Density-matrix conditions for a 10-dot piece of the triangular lattice in the extended Hubbard model

The dots, with one orbital each, lie on a triangular grid:

 1   2   3   4
   5       6
 7   8   9  10

The 14 nearest-neighbour bonds are 1–2–3–4, 7–8–9–10, 1–5, 2–5, 3–6, 4–6, 5–7, 5–8, 6–9 and 6–10. The Hamiltonian is H = −t Σ hᵢⱼ + U Σ nᵢ↑nᵢ↓ + Σ Vᵢⱼnᵢnⱼ, where hᵢⱼ = Σσ (c†ᵢσ cⱼσ + h.c.) hops along a bond. Here t = 1 and U = 8, so energies are in units of t. The last sum has each pair of dots once. At r spacings apart, Vᵢⱼ is 3/r rounded to 0.01.

We bound E₀, the lowest energy of this finite lattice model with five electrons and any spin, by minimizing ⟨H⟩ under conditions that every two-electron density matrix obeys. The dual solutions are verified in interval arithmetic.

Bounds are rounded outwards (lower ones down, upper ones up). Gaps, gains and their percentages come from the printed numbers, and those marked ≤ are rounded up.

The one-electron levels are −2.935, −2.303, −1.618, −0.618, 0.463, 0.618, 1.303, 1.473, 1.618 and 2, so five free electrons leave an open shell, with one in the orbital at −1.618. The best determinant found gives E₀ ≤ 8.557 and a Lanczos vector of spin 1/2 over 5400 determinants gives E₀ ≤ 7.655, a correlation energy of 0.902.

Averaged over spin rotations and the four permutations of the dots that preserve H, the one- and two-electron density matrices have 719 distinct entries, which fix ⟨H⟩ and are tied by ⟨Σnᵢ⟩ = 5 and ⟨c†c(Σnᵢ − 5)⟩ = 0. Condition D asks for ⟨A†A⟩ ≥ 0 for every combination A of products cc, which gives blocks of 55 singlet and 45 triplet pairs. Alone, it lets all 10 electron pairs take the ground state of two electrons with the one-body terms divided by 4. That energy is at least 0.0053 for a singlet and 0.0182 for a triplet, so E₀ ≥ 10×(0.0053) = 0.0530. This puts 2.87 electrons in one orbital.

Q does the same for c†c†, and G for c†c less a constant, with 100 charge and 100 spin operators. T1 and T2 ask for ⟨A†A + AA†⟩ ≥ 0 with A made of ccc or of c†cc, in which three-electron terms cancel; T2 has 1000 spin-½ and 450 spin-3/2 operators. Symmetry splits the blocks further.

conditions | largest block | seconds | E₀ ≥ | gap/correlation energy
DQ | 18 | 0.6 | 4.864 | 309%
DG | 26 | 1.2 | 7.197 | 51%
DQG | 26 | 1.5 | 7.266 | 43%
DQG + T1 | 83 | 5.5 | 7.402 | 28%
DQG + T2 terms within a bond | 26 | 1.5 | 7.266 | 43%
DQG + T2 terms on any two dots | 72 | 1.9 | 7.277 | 42%
DQG + T1 + T2 | 252 | 63 | 7.520 | 15%
DQG at Sᶻ = ½, without the spin average | 52 | 15 | 7.368 | 32%

The optima found violate the missing conditions by these lowest eigenvalues, for A with a unit vector of coefficients over distinct products of spin orbitals.

optimum | Q (singlet, triplet) | G (charge, spin) | T1 (spin ½, 3/2) | T2 (spin ½, 3/2)
D | −1.4, −1.4 | −3.5, −4.3 | −1.5, −1.5 | −4.3, −4.3
DQ | imposed | −1.4, −0.58 | −0.50, −0.29 | −1.5, −0.62
DG | −0.065, −0.0085 | imposed | −0.074, −0.025 | −0.096, −0.031
DQG | imposed | imposed | −0.049, −0.0049 | −0.055, −0.028
DQG + T1 | imposed | imposed | imposed | −0.021, −0.021

A most violated T2 operator at the DQG optimum has 0.5%, 35.9% and 63.6% of its weight on one, two and three dots. Of the 0.254 that T1 and T2 gain together, T1 alone brings 54% and T2 within bonds 0%. Taking one block out of DQG lowers its unrounded bound by 2.160 for G's charge block, 1.618 for D's singlets, 0.124 for D's triplets, 0.116 for G's spin block and 0.069 for Q's singlets, and by under 0.001 for Q's triplets. Some of the uncertified optimal moments compare with the symmetry-averaged trial state's as follows.

moment | DQ | DQG | all five | trial state
⟨n₁⟩ | 0.714 | 0.663 | 0.653 | 0.651
⟨n₂⟩ | 0.385 | 0.386 | 0.394 | 0.394
⟨n₅⟩ | 0.302 | 0.403 | 0.407 | 0.410
⟨n₁↑n₁↓⟩ | 0.00009 | 0.014 | 0.017 | 0.019
⟨n₂↑n₂↓⟩ | 0.000 | 0.007 | 0.011 | 0.013
⟨n₅↑n₅↓⟩ | 0.00007 | 0.016 | 0.019 | 0.023
⟨h₁₂⟩ | 0.517 | 0.872 | 0.870 | 0.873
⟨h₁₅⟩ | 0.474 | 0.788 | 0.798 | 0.824
⟨h₂₃⟩ | 0.384 | 0.415 | 0.457 | 0.462
⟨h₂₅⟩ | 0.412 | 0.596 | 0.590 | 0.591
⟨S₁·S₂⟩ | −0.001 | −0.088 | −0.093 | −0.093
⟨S₁·S₅⟩ | −0.001 | −0.102 | −0.097 | −0.098
⟨S₂·S₃⟩ | 0.000 | −0.012 | −0.015 | −0.011
⟨S₂·S₅⟩ | −0.001 | −0.050 | −0.049 | −0.048
natural occupation 2 | 1.008 | 1.646 | 1.637 | 1.703
natural occupation 3 | 0.992 | 0.945 | 1.009 | 1.004
natural occupation 4 | 0.984 | 0.363 | 0.300 | 0.269

As the electron number N varies, the first three rungs give these lower bounds.

N | best determinant | trial spin | E₀ ≤ | DQ | DG | DQG | last gap/correlation energy
2 | −3.85569 | 0 | −3.99459 | −3.99460 | −3.99462 | −3.99460 | ≤0.01%
3 | −1.878 | 1/2 | −2.305 | −2.821 | −2.460 | −2.410 | 25%
4 | 1.603 | 0 | 1.155 | −0.229 | 1.104 | 1.113 | 9.4%
5 | 8.557 | 1/2 | 7.655 | 4.864 | 7.197 | 7.266 | 43%
6 | 17.172 | 0 | 15.986 | 11.266 | 15.542 | 15.612 | 32%
7 | 28.165 | 1/2 | 26.894 | 19.165 | 26.359 | 26.424 | 37%